Proving Temple's hypothesis for ¹Σ⁺, ³Σ⁺ and ³Π in LiHe₂H⁶⁺ (line, R = 2 bohr)

Two electrons move in the continuum around fixed nuclei: Li, H, He(1) and He(2) lie on a line in that order, with spacing R, where R = 2. In atomic units Ĥ = h₁ + h₂ + 1/r₁₂, with h = −∇²/2 − 3/r_Li − 1/r_H − 2/r_He(1) − 2/r_He(2). Energies omit the nuclear repulsion, 2/2 + 3/2 + 4/2 + 2/4 + 6/4 + 6/6 = 7.5. The point group is C∞v, of whose rotations about the z axis only multiples of 45° are used to sort the states. In each of the sectors ¹Σ⁺ (totally symmetric), ³Σ⁺ and ³Π (transforming like x), the levels are E₀ ≤ E₁ ≤ …, with each multiplet counted once. How much repulsion must a bound on E₁ keep for Temple's inequality to bound E₀?

Bounds are rounded outwards (lower ones and ρ down, upper ones up). Gaps and widths come from the printed numbers, and the gaps are rounded up.

For a normalized ψ of K symmetrized correlated Gaussians, λ = ⟨Ĥ⟩ is an upper bound and r = (Ĥ − λ)ψ is the residual. If λ < ρ ≤ E₁, then (Ĥ − E₀)(Ĥ − ρ) ≥ 0, which gives Temple's E₀ ≥ λ − ‖r‖²/(ρ − λ). Even with half its kinetic energy, h is certified to stay above −13.9. So with T the electrons' kinetic energy and any s > 0, Ĥ + c ≥ (T + s)/2 for c = 27.8 + s/2. Dividing the product by Ĥ + c discounts the residual's short wavelengths, and gives the weighted bound E₀ ≥ λ − μ(ρ + c)/(ρ − λ) for a certified μ ≥ 2⟨r|(T + s)⁻¹|r⟩. Both norms are rounded up far enough to cover the rounding of λ.

The states of h below −1.92 are counted by the eigenvalues above 1 of its Birman–Schwinger kernel. Expanding that in 1540 Sturmians, with a bound on the rest, shows that eigenvalue number 14 is at most 0.992, so there are only 13: 7×σ + 3×π. Gaussian orbitals |i⟩ approximate those, and 6×σ + 2×π more, marked °, allow for correlation. Bounds on their residuals prove h ≥ Σ eᵢ|i⟩⟨i| − 1.92(1 − P), where P projects on all 23. These are the main ones used below, with their radius about the centre of charge, their mean inverse distance from each kind of centre (which shows where they sit) and their e:

orbital | √⟨r²⟩ | ⟨1/r_Li⟩ | ⟨1/r_H⟩ | ⟨1/r_He(1)⟩ | ⟨1/r_He(2)⟩ | e
1σ | 2.79 | 3.00 | 0.51 | 0.25 | 0.17 | −5.848
2σ | 1.73 | 0.24 | 0.49 | 1.86 | 0.63 | −4.303
3σ | 3.08 | 0.19 | 0.33 | 0.69 | 1.85 | −3.717
4σ | 1.64 | 0.58 | 1.24 | 0.55 | 0.31 | −3.259
1π | 2.4 | 0.52 | 0.54 | 0.44 | 0.27 | −2.511
2π | 2.7 | 0.47 | 0.42 | 0.52 | 0.37 | −2.359
5σ | 2.2 | 0.62 | 0.67 | 0.58 | 0.37 | −2.322
3π | 3.0 | 0.37 | 0.42 | 0.42 | 0.43 | −1.971
8σ° | 2.3 | 0.49 | 1.16 | 0.76 | 0.51 | −1.802
9σ° | 3.1 | 0.47 | 0.55 | 0.66 | 1.22 | −1.557

Without repulsion a configuration has its bare energy, the sum of its e. A state with an electron outside P is only known to lie above −5.848 − 1.92 = −7.768, a ceiling on every bound from these orbitals. Bazley's projection restores part of the repulsion: by Cauchy–Schwarz, 1/r₁₂ is at least the operator that is (Q r₁₂ Q)⁻¹ on a set Q of configurations and 0 elsewhere, so that replacement lowers every level. A bound is set either by an eigenvalue of the matrix inside Q or by something left outside. Q starts from the lowest two configurations. Each later step adds the lowest one outside if that holds the bound down, and otherwise the one that gains most at that step. The first few give a certificate: with their bare energies D on a diagonal and a rounded matrix M ≥ Q r₁₂ Q, completing squares in D + M⁻¹ − x leaves as many negative ones as there are eigenvalues below x. That is done with the exact M⁻¹ and shown rounded, without terms under 0.0005, and rounding M and x can leave it a little below the table's row for the same configurations. The conclusions use each table's last row, and not these short certificates. Each table also shows how far below λ the two bounds on E₀ fall with that ρ, rounded up.

¹Σ⁺ has 13·14/2 (σ⊗σ) + 5·6/2 (π⊗π) = 106 configurations. With K = 256 (60 s), λ = −9.971047, ‖r‖² = 0.331, s = 10, c = 32.8 and μ = 1.84×10⁻⁶.

added to Q | its bare energy | ρ set by | ρ | ρ − λ | Temple gap | weighted gap
nothing |  | 1σ 2σ | −10.151 | −0.179953 | no bound | no bound
(1σ)² | −5.848 − 5.848 = −11.696 | 1σ 2σ | −10.151 | −0.179953 | no bound | no bound
1σ 2σ | −5.848 − 4.303 = −10.151 | Q's matrix | −9.914 | 0.057047 | 5.81 | 0.000739
1σ 3σ | −5.848 − 3.717 = −9.565 | Q's matrix | −9.912 | 0.059047 | 5.61 | 0.000714
1σ 4σ | −5.848 − 3.259 = −9.107 | Q's matrix | −9.910 | 0.061047 | 5.43 | 0.000690
2σ 5σ | −4.303 − 2.322 = −6.625 | Q's matrix | −9.910 | 0.061047 | 5.43 | 0.000690
1σ 5σ | −5.848 − 2.322 = −8.170 | Q's matrix | −9.910 | 0.061047 | 5.43 | 0.000690
all 106 |  | Q's matrix | −9.908 | 0.063047 | 5.26 | 0.000669

In this order it takes two configurations to lift ρ above λ. For the first three, with x = −9.912:

rows of M | rows of M⁻¹, to four decimals | diagonal of D + M⁻¹ − x
0.732  −0.014  −0.018 | 1.3663  0.0053  0.0050 | −0.4177
−0.014  4.218  −0.640 | 0.0053  0.2413  0.0276 | 0.0023
−0.018  −0.640  5.602 | 0.0050  0.0276  0.1817 | 0.5287

The quadratic form is about 0.529(v₃ + 0.009v₁ + 0.052v₂)² − 0.418(v₁ − 0.012v₂)² + 0.0009v₂². Outside Q nothing is below 1σ 4σ at −9.107, so E₁ ≥ −9.912.

³Σ⁺ has 13·12/2 (σ⊗σ) + 5·4/2 (π⊗π) = 88 configurations. With K = 256 (56 s), λ = −9.887442, ‖r‖² = 0.324, s = 10, c = 32.8 and μ = 3.63×10⁻⁶.

added to Q | its bare energy | ρ set by | ρ | ρ − λ | Temple gap | weighted gap
nothing |  | 1σ 3σ | −9.565 | 0.322442 | 1.01 | 0.000262
1σ 2σ | −5.848 − 4.303 = −10.151 | 1σ 3σ | −9.565 | 0.322442 | 1.01 | 0.000262
1σ 3σ | −5.848 − 3.717 = −9.565 | Q's matrix | −9.382 | 0.505442 | 0.642 | 0.000169
1σ 4σ | −5.848 − 3.259 = −9.107 | Q's matrix | −9.380 | 0.507442 | 0.639 | 0.000168
1σ 5σ | −5.848 − 2.322 = −8.170 | Q's matrix | −9.379 | 0.508442 | 0.638 | 0.000168
1σ 8σ° | −5.848 − 1.802 = −7.650 | Q's matrix | −9.379 | 0.508442 | 0.638 | 0.000168
1σ 9σ° | −5.848 − 1.557 = −7.405 | Q's matrix | −9.379 | 0.508442 | 0.638 | 0.000168
all 88 |  | Q's matrix | −9.378 | 0.509442 | 0.636 | 0.000167

Dropping the repulsion already gives ρ > λ. For the first three, with x = −9.381:

rows of M | rows of M⁻¹, to four decimals | diagonal of D + M⁻¹ − x
4.23  −0.64  −0.19 | 0.2423  0.0306  0.0279 | −0.5277
−0.64  5.61  −0.59 | 0.0306  0.1871  0.0505 | 0.0031
−0.19  −0.59  2.30 | 0.0279  0.0505  0.4500 | 0.7240

The quadratic form is about 0.724(v₃ + 0.038v₁ + 0.070v₂)² − 0.529(v₁ − 0.054v₂)² + 0.0011v₂². Outside Q nothing is below 1σ 5σ at −8.170, so E₁ ≥ −9.381, against the table's −9.380.

³Π has 13·5 (σ⊗π) = 65 configurations. With K = 256 (95 s), λ = −8.03049, ‖r‖² = 0.534, s = 10, c = 32.8 and μ = 2.54×10⁻⁵. This ψ also reaches ³Φ, which Bazley's bound puts above −7.768.

added to Q | its bare energy | ρ set by | ρ | ρ − λ | Temple gap | weighted gap
nothing |  | 1σ 2π | −8.207 | −0.17651 | no bound | no bound
1σ 1π | −5.848 − 2.511 = −8.359 | Q's matrix | −7.992 | 0.03849 | 13.9 | 0.01638
1σ 2π | −5.848 − 2.359 = −8.207 | 1σ 3π | −7.819 | 0.21149 | 2.53 | 0.00301
1σ 3π | −5.848 − 1.971 = −7.819 | ceiling | −7.768 | 0.26249 | 2.04 | 0.00243

In this order it takes one configuration to lift ρ above λ. For the first three, with x = −7.756:

rows of M | rows of M⁻¹, to four decimals | diagonal of D + M⁻¹ − x
2.73  −1.20  0.12 | 0.4356  0.1609  0.0317 | −0.1674
−1.20  3.47  −1.12 | 0.1609  0.3760  0.0997 | −0.0750
0.12  −1.12  4.03 | 0.0317  0.0997  0.2749 | 0.2119

The quadratic form is about 0.212(v₃ + 0.150v₁ + 0.471v₂)² − 0.172(v₁ − 0.848v₂)² + 0.0019v₂². Outside Q nothing is below the ceiling at −7.768, so E₁ ≥ −7.768.

Below, E₀ is enclosed by λ and the smallest gap. Separate Ritz calculations bound E₁ from above. The width of E₀'s enclosure is given relative to the ionization energy (the ion's ground energy, from a separate trial function, less this level's upper bound: −5.839 + 9.971 = 4.132 for ¹Σ⁺, −5.839 + 9.887 = 4.048 for ³Σ⁺, −5.839 + 8.030 = 2.191 for ³Π).

sector | leading configurations of E₀ → E₁ (uncertified) | E₀ | width | E₁ | E₁ − E₀
¹Σ⁺ | (1σ)² (94%) → 1σ 2σ (97%) | [−9.971716, −9.971047] | 0.016% | [−9.908, −9.886] | [0.063, 0.086]
³Σ⁺ | 1σ 2σ (over 99%) → 1σ 3σ (99%) | [−9.887609, −9.887442] | 0.0041% | [−9.378, −9.352] | [0.509, 0.536]
³Π | 1σ 1π (58%) → not identified | [−8.03292, −8.03049] | 0.11% | [−7.768, −7.699] | [0.262, 0.334]

The lowest triplet is ³Σ⁺, as the same methods give ³Π ≥ −8.03292 and at least −7.768 in every other sector.